Handy–Bessis bounds for the well x⁸ − 2x⁶ + 2x²

A particle on the whole line has H = p² + V, with V = x⁸ − 2x⁶ + 2x² and ħ = 2m = 1. Bound the lowest level, E₀.

Bounds, including derived ones, are rounded outwards (lower ones down, upper ones up). Widths come from the printed numbers.

The lowest state has no node, so μₜ = ∫xᵗψ dx are the moments of a positive measure. For a test function h, (H − E)h = R with
  R = −h″ + (x⁸ − 2x⁶ + 2x² − E)h.
At E = E₀, ∫Rψ dx = 0. Taking h = xᵗ for even t gives
  μₜ₊₈ − 2μₜ₊₆ + 2μₜ₊₂ − Eμₜ − t(t − 1)μₜ₋₂ = 0
With μ₀ = 1, in terms of E, μ₂, μ₄ and μ₆,
  μ₈ = E − 2μ₂ + 2μ₆
  μ₁₀ = 2 + 2E − 4μ₂ + Eμ₂ − 2μ₄ + 4μ₆
  μ₁₂ = 4 + 4E + 4μ₂ + 2Eμ₂ − 4μ₄ + Eμ₄ + 6μ₆
  μ₁₄ = 8 + 6E + 12μ₂ + 4Eμ₂ + 22μ₄ + 2Eμ₄ + 8μ₆ + Eμ₆
  μ₁₆ = 12 + 8E + E² + 32μ₂ + 4Eμ₂ + 48μ₄ + 4Eμ₄ + 64μ₆ + 4Eμ₆

Their Hankel matrix must be positive. For instance,
  μ₄μ₈ − μ₆² = Eμ₄ − 2μ₂μ₄ + 2μ₄μ₆ − μ₆² ≥ 0
  μ₆μ₁₀ − μ₈² = −E² + 4Eμ₂ + 2μ₆ − 2Eμ₆ − 4μ₂² + 4μ₂μ₆ + Eμ₂μ₆ − 2μ₄μ₆ ≥ 0
Where that fails, some h has R > 0, which the integral above forbids at E₀. At E = 0.9,
  h = x⁴ − 8x² + 17
  h″ = 12x² − 16
  R = x¹² − 10x¹⁰ + 33x⁸ − 32x⁶ − 16.9x⁴ + 29.2x² + 0.7
R is positive, with minimum 0.70 at x = 0. As h > 0 too, the local energy E + R/h exceeds E, and E₀ > 0.9 (Barta).
At E = 1.7,
  h = x⁶ − 10x⁴ + 40x² − 54
  h″ = 30x⁴ − 120x² + 80
  R = x¹⁴ − 12x¹² + 60x¹⁰ − 132x⁸ + 86.3x⁶ + 67x⁴ − 56x² + 11.8
R is positive, with minimum 2.4 at x ≈ ±0.571. Here h changes sign at x ≈ ±1.61. Kept only where h < 0, so that hR < 0, the test function is a trial state of energy below E, so E₀ < 1.7.
The table has the best bounds found as more moments are used, each with an exactly checked h. Diagonalization guides the search for E. The interval's width is relative to the first excitation energy, E₁ − E₀ ≈ 2.93.

moments up to | largest parity block | E₀ | width | seconds
x⁸ | 3 | ≥ −0.1 | — | 0.02
x¹⁰ | 3 | ≥ −0.1 | — | 0.03
x¹² | 4 | ≥ 0.98 | — | 0.04
x¹⁴ | 4 | [0.98, 1.60] | 0.21 | 0.04
x¹⁶ | 5 | [1.20, 1.60] | 0.14 | 0.04
x²⁰ | 6 | [1.25, 1.344] | 0.032 | 0.06
x²⁴ | 7 | [1.3036, 1.314] | 0.0035 | 0.06
x²⁸ | 8 | [1.3064, 1.3093] | 9.9×10⁻⁴ | 0.08
x³² | 9 | [1.30765, 1.30816] | 1.7×10⁻⁴ | 0.09
x⁴⁰ | 11 | [1.307929, 1.3079503] | 7.3×10⁻⁶ | 0.1

Any positive factor may multiply both the measure and the test function, which changes the recursion. With moments up to x²⁰, and factors scaled to the diagonalized state's size:

factor | E₀ | width
exp(−0.3x²) | [1.24, 1.320] | 0.027
exp(−0.8x²) | [1.286, 1.340] | 0.018
exp(−2x²) | [1.24, 1.325] | 0.029
exp(−0.2x⁴) | [1.3039, 1.324] | 0.0069
exp(−0.4x⁴) | [1.3035, 1.321] | 0.0060
exp(−x⁴) | ≤ 1.51 | —

With the factor exp(−0.4x⁴),
  R = −h″ + 3.2x³h′ + (x⁸ − 4.56x⁶ + 6.8x² − E)h
  μₜ₊₈ − 4.56μₜ₊₆ + 0.4(8t + 17)μₜ₊₂ − Eμₜ − t(t − 1)μₜ₋₂ = 0
At E = 1.22,
  h = x⁸ − 5x⁶ + 16x⁴ − 17.5x² + 28.4
  h′ = 8x⁷ − 30x⁵ + 64x³ − 35x
  h″ = 56x⁶ − 150x⁴ + 192x² − 35
  R = x¹⁶ − 9.56x¹⁴ + 38.8x¹² − 58.06x¹⁰ − 23.02x⁸ + 134.196x⁶ − 100.52x⁴ + 22.47x² + 0.352
R is positive, with minimum 0.35 at x = 0. Also h > 0, so E₀ > 1.22.
At E = 1.326,
  h = x¹⁰ − 7x⁸ + 21x⁶ − 50x⁴ + 53.4x² − 82.6
  h′ = 10x⁹ − 56x⁷ + 126x⁵ − 200x³ + 106.8x
  h″ = 90x⁸ − 392x⁶ + 630x⁴ − 600x² + 106.8
  R = x¹⁸ − 11.56x¹⁶ + 52.92x¹⁴ − 106.96x¹² + 53.274x¹⁰ + 139.178x⁸ − 239.19x⁶ + 141.18x⁴ − 32.4884x² + 2.7276
R is positive, with minimum 0.073 at x ≈ ±0.986. Here h changes sign at x ≈ ±2.10, so E₀ < 1.326.

moments up to | E₀ with this factor | width | seconds
x⁸ | ≥ −22.9 | — | 0.03
x¹⁰ | [−5.4, 3.2] | 2.9 | 0.04
x¹² | [0.98, 3.2] | 0.76 | 0.04
x¹⁴ | [0.98, 1.50] | 0.18 | 0.05
x¹⁶ | [1.24, 1.50] | 0.089 | 0.04
x²⁰ | [1.3035, 1.321] | 0.0060 | 0.06
x²⁴ | [1.307912, 1.3092] | 4.4×10⁻⁴ | 0.08
x²⁸ | [1.307937, 1.307967] | 1.0×10⁻⁵ | 0.08
x³² | [1.307937, 1.3079488] | 4.0×10⁻⁶ | 0.1
x⁴⁰ | [1.30794601, 1.30794612] | 3.8×10⁻⁸ | 0.2

E₀ is concave in the coefficient of x⁶ in V, with slope ⟨x⁶⟩. The same method gives E₀ ≥ 1.2807409 at −2.07 and E₀ ≥ 1.3334304 at −1.93. The chords to E₀ ≤ 1.30794612 at −2 put ⟨x⁶⟩ in [0.364, 0.389], and diagonalization gives 0.376.

Let E* be the lowest level for odd states. With test functions x exp(−0.4x⁴) h,
  R = −h″ + (3.2x³ − 2x⁻¹)h′ + (x⁸ − 4.56x⁶ + 10x² − E)h
  μₜ₊₈ − 4.56μₜ₊₆ + 0.4(8t + 25)μₜ₊₂ − Eμₜ − t(t + 1)μₜ₋₂ = 0
  μ₈ = E − 10μ₂ + 4.56μ₆
  μ₁₀ = (3750 + 2850E − 28500μ₂ + 625Eμ₂ − 10250μ₄ + 12996μ₆)/625
  μ₁₂ = (427500 + 324900E − 2936500μ₂ + 71250Eμ₂ − 1168500μ₄ + 15625Eμ₄ + 1125294μ₆)/15625
At E = 4.225,
  h = x¹² − 13x¹⁰ + 65x⁸ − 180x⁶ + 387x⁴ − 433.6x² + 615
  h′ = 12x¹¹ − 130x⁹ + 520x⁷ − 1080x⁵ + 1548x³ − 867.2x
  h″ = 132x¹⁰ − 1170x⁸ + 3640x⁶ − 5400x⁴ + 4644x² − 867.2
  R = x²⁰ − 17.56x¹⁸ + 124.28x¹⁶ − 428x¹⁴ + 657.575x¹² + 14.605x¹⁰ − 1508.409x⁸ + 2099.7x⁶ − 1186.115x⁴ + 241.96x² + 3.225
R is positive, with minimum 0.48 at x ≈ ±0.838. Also h > 0, so E* > 4.225.
At E = 4.27,
  h = x¹⁰ − 7.7x⁸ + 26.6x⁶ − 66x⁴ + 78x² − 114.2
  h′ = 10x⁹ − 61.6x⁷ + 159.6x⁵ − 264x³ + 156x
  h″ = 90x⁸ − 431.2x⁶ + 798x⁴ − 792x² + 156
  R = x¹⁸ − 12.26x¹⁶ + 61.712x¹⁴ − 145.296x¹² + 100.57x¹⁰ + 229.719x⁸ − 543.23x⁶ + 443.82x⁴ − 155.06x² + 19.634
R is positive, with minimum 0.18 at x ≈ ±0.598. Here h changes sign at x ≈ ±2.11, so E* < 4.27.
Moments up to x⁴⁰ put E* in [4.24031485, 4.24031508], and E* − E₀ in [2.93236873, 2.93236907].